Bounds on ground-state correlations in the ionic Hubbard model on the Bernal bilayer of honeycomb lattices at n = 1

Spin-½ electrons move on an infinite two-dimensional lattice with sites A, B, C and D in each cell. Each cell's bonds, with the far end's cell offset in brackets, are of three types:
  α (in the layers): A–B, B–A(1,0), B–A(0,1)
  β (in the layers): C–D, D–C(1,0), D–C(0,1)
  γ (between the layers): B–C
Coordination numbers are 3 for A and D, and 4 for B and C.

  H = −Σ_bonds t T_ij + Σ_sites [(U/2) q_i² + ε q_i],

with T_ij = Σ_σ (c†_iσ c_jσ + h.c.) and q_i = n_i − 1. Here t = 1 and U = 1; ε = −1 on A and C; ε = 1 on B and D. There is n = 1 electron per site, and e is the ground-state energy per site. What can be proved about ⟨S(B00)·S(C00)⟩ and ⟨T(B00,C00)⟩, with S_i the spin at i, and about other local means, in any ground state averaged over the translations and point symmetries of H? Sites are named by position, so B10 is site B of cell (1,0).

Bounds and proved ranges are rounded outwards (lower ends down, upper ends up). Percentages and ratios come from the printed numbers.

Averaging also over spin rotations and the particle–hole symmetry changes none of the means bounded here. The state's expectation values (moments) have the given density, and obey four more kinds of constraint. Minimizing and maximizing a mean over all symmetric moments that do so is a semidefinite program, whose dual certifies the range.

Positivity: ⟨O†O⟩ ≥ 0 for every O on one bond, and for all linear combinations of the following. Operators are taken from windows: those of radius 0 to 3, counted in bonds, around the sites B00 C00 D00 A01 hold 4, 12, 28 and 48 sites. The largest supplies c_i; b_i. That of radius 0 supplies S_i; {n_i, n_i²}; c_i c_i; c†_i c_j; c_i c_j; q_i c_j; S_i c_j; c†_i c_j c_j; S_i S_j. Here a pair i, j is a bond; b_iσ = (2n_i,−σ − 1)c_iσ. Adjoints and all spin components are included. Positivity is also imposed for all O on the sites A00 B00 C00, B00 C00 D00, A00 B00 A01, B00 A01 B01, C00 D00 C01 and D00 C01 D01. These involve 769 moments and give e ≥ −1.7028.

Energy: a ground state lies below every trial state. Uncorrelated sites, filled at random so as to minimize just the on-site terms, have energy −0.5. A Hartree–Fock state with no appreciable local spins and about equal densities on equivalent sites gives e ≤ −1.6884. Separate strips holding 6/7 of the bonds, in matrix-product states of bond dimension 50, give e ≤ −1.5086. So the moments' energy is held below −1.6884.

Stationarity: ⟨[H, O]⟩ = 0 for every number-conserving O. A search among O of low degree gave 65 independent equations with no new moments, raising the bound to −1.7020. Of five simple examples, the three most violated without stationarity follow. We write P_ij = c†_i↑ c†_i↓ c_j↓ c_j↑ + h.c., X_ij = Σ_σ (c†_iσ c_jσ + h.c.)(n_i,−σ − ½), Y_ij = Σ_σ (c†_iσ c_jσ + h.c.)(n_i,−σ − n_j,−σ)², S_ij = ½ c†_i σ c_j + h.c. (σ being the Pauli matrices) and R_kij = c†_k↑ c†_k↓ (c_i↓ c_j↑ + c_j↓ c_i↑) + h.c.
O = Σ_σ (n_i,−σ − ½) c†_iσ c_jσ − h.c., with i = C00, j = B00, gives after merging equivalent terms
  −1 + 2⟨q(C00)²⟩ + 3⟨X(C00,A00)⟩ − ⟨q(B00) q(C00)⟩ + 4⟨S(B00)·S(C00)⟩ + 2⟨P(B00,C00)⟩ − 2⟨X(C00,B00)⟩ + 0.5⟨Y(B00,C00)⟩ − 1.5⟨q(C00) T(B00,D00)⟩ + 6⟨S(C00)·S(B00,D00)⟩ + 3⟨R(C00,B00,D00)⟩ = 0.
Without stationarity, the moments found at the lowest and highest ⟨S(B00)·S(C00)⟩ make it −0.41 and 0.28.
O = Σ_σ c†_iσ c_jσ − h.c., with i = C00, j = B00, gives after merging equivalent terms
  −2⟨q(B00)⟩ + 2⟨q(C00)⟩ + 3⟨T(A00,C00)⟩ − 2⟨T(B00,C00)⟩ − ⟨X(B00,C00)⟩ + ⟨X(C00,B00)⟩ − 3⟨T(B00,D00)⟩ = 0.
Without stationarity, the moments found at the lowest and highest ⟨S(B00)·S(C00)⟩ make it −0.41 and 0.39.
O = Σ_σ (n_i,−σ − ½) c†_iσ c_jσ − h.c., with i = A10, j = B10, gives after merging equivalent terms
  −1 + 2⟨q(A10)²⟩ − ⟨q(A10) q(B10)⟩ + 4⟨S(A10)·S(B10)⟩ + 2⟨P(A10,B10)⟩ − 2⟨X(A10,B10)⟩ + 0.5⟨Y(A10,B10)⟩ + ⟨X(A10,C10)⟩ + 2⟨X(A10,A11)⟩ − ⟨q(A10) T(B00,B10)⟩ + 4⟨S(A10)·S(B00,B10)⟩ + 2⟨R(A10,B00,B10)⟩ = 0.
Without stationarity, the moments found at the lowest and highest ⟨S(B00)·S(C00)⟩ make it −0.06 and −0.12.

Stability: the state is a ground state of H − μN for some chemical potential μ, so ⟨O†[H − μN, O]⟩ ≥ 0. This is imposed for linear combinations of one-site operators from the window of radius 0. Particle–hole symmetry allows μ = 0, so they may add or remove particles. For Hermitian O it is the sum rule ⟨[O, [H, O]]⟩ ≥ 0:
  O = q(B00) gives 3⟨T(A00,B00)⟩ + ⟨T(B00,C00)⟩ ≥ 0.

The table has the proved ranges as constraints are added, and then as some are weakened again.
constraints | ⟨S(B00)·S(C00)⟩ | ⟨T(B00,C00)⟩ | seconds
single bonds and energy | −0.702 to 0.228 | −2.000 to 2.000 | 0.1
positivity and energy | −0.132 to 0.010 | 0.446 to 0.964 | 6
+ stationarity | −0.107 to −0.011 | 0.641 to 0.803 | 5
+ stability | −0.107 to −0.011 | 0.641 to 0.803 | 5
no energy ceiling | −0.424 to 0.129 | 0.108 to 1.234 | 5
no energy ceiling and no stability | −0.633 to 0.250 | −1.673 to 1.738 | 4
For ⟨S(B00)·S(C00)⟩, stationarity narrows the range by 32%. With no ceiling it is 5.8 times as wide, and there stability cuts 37% of the range. For ⟨T(B00,C00)⟩, stationarity narrows the range by 69%. With no ceiling it is 7.0 times as wide, and there stability cuts 67% of the range.

With all constraints, the proved ranges are these, beside uncertified values.
mean | bonds apart | proved range | best trial state
⟨T(B00,C00)⟩ | 1 | 0.641 to 0.803 | 0.738
⟨S(B00)·S(C00)⟩ | 1 | −0.107 to −0.011 | −0.051
⟨q(B00) q(C00)⟩ | 1 | −0.316 to −0.137 | −0.250
⟨P(B00,C00)⟩ | 1 | 0.000 to 0.114 | 0.068

The sign of the spin correlation is antiferromagnetic for ⟨S(B00)·S(C00)⟩. The energy itself is known to 1.1% of the 1.1884 gained over the uncorrelated sites: −1.7020 ≤ e ≤ −1.6884.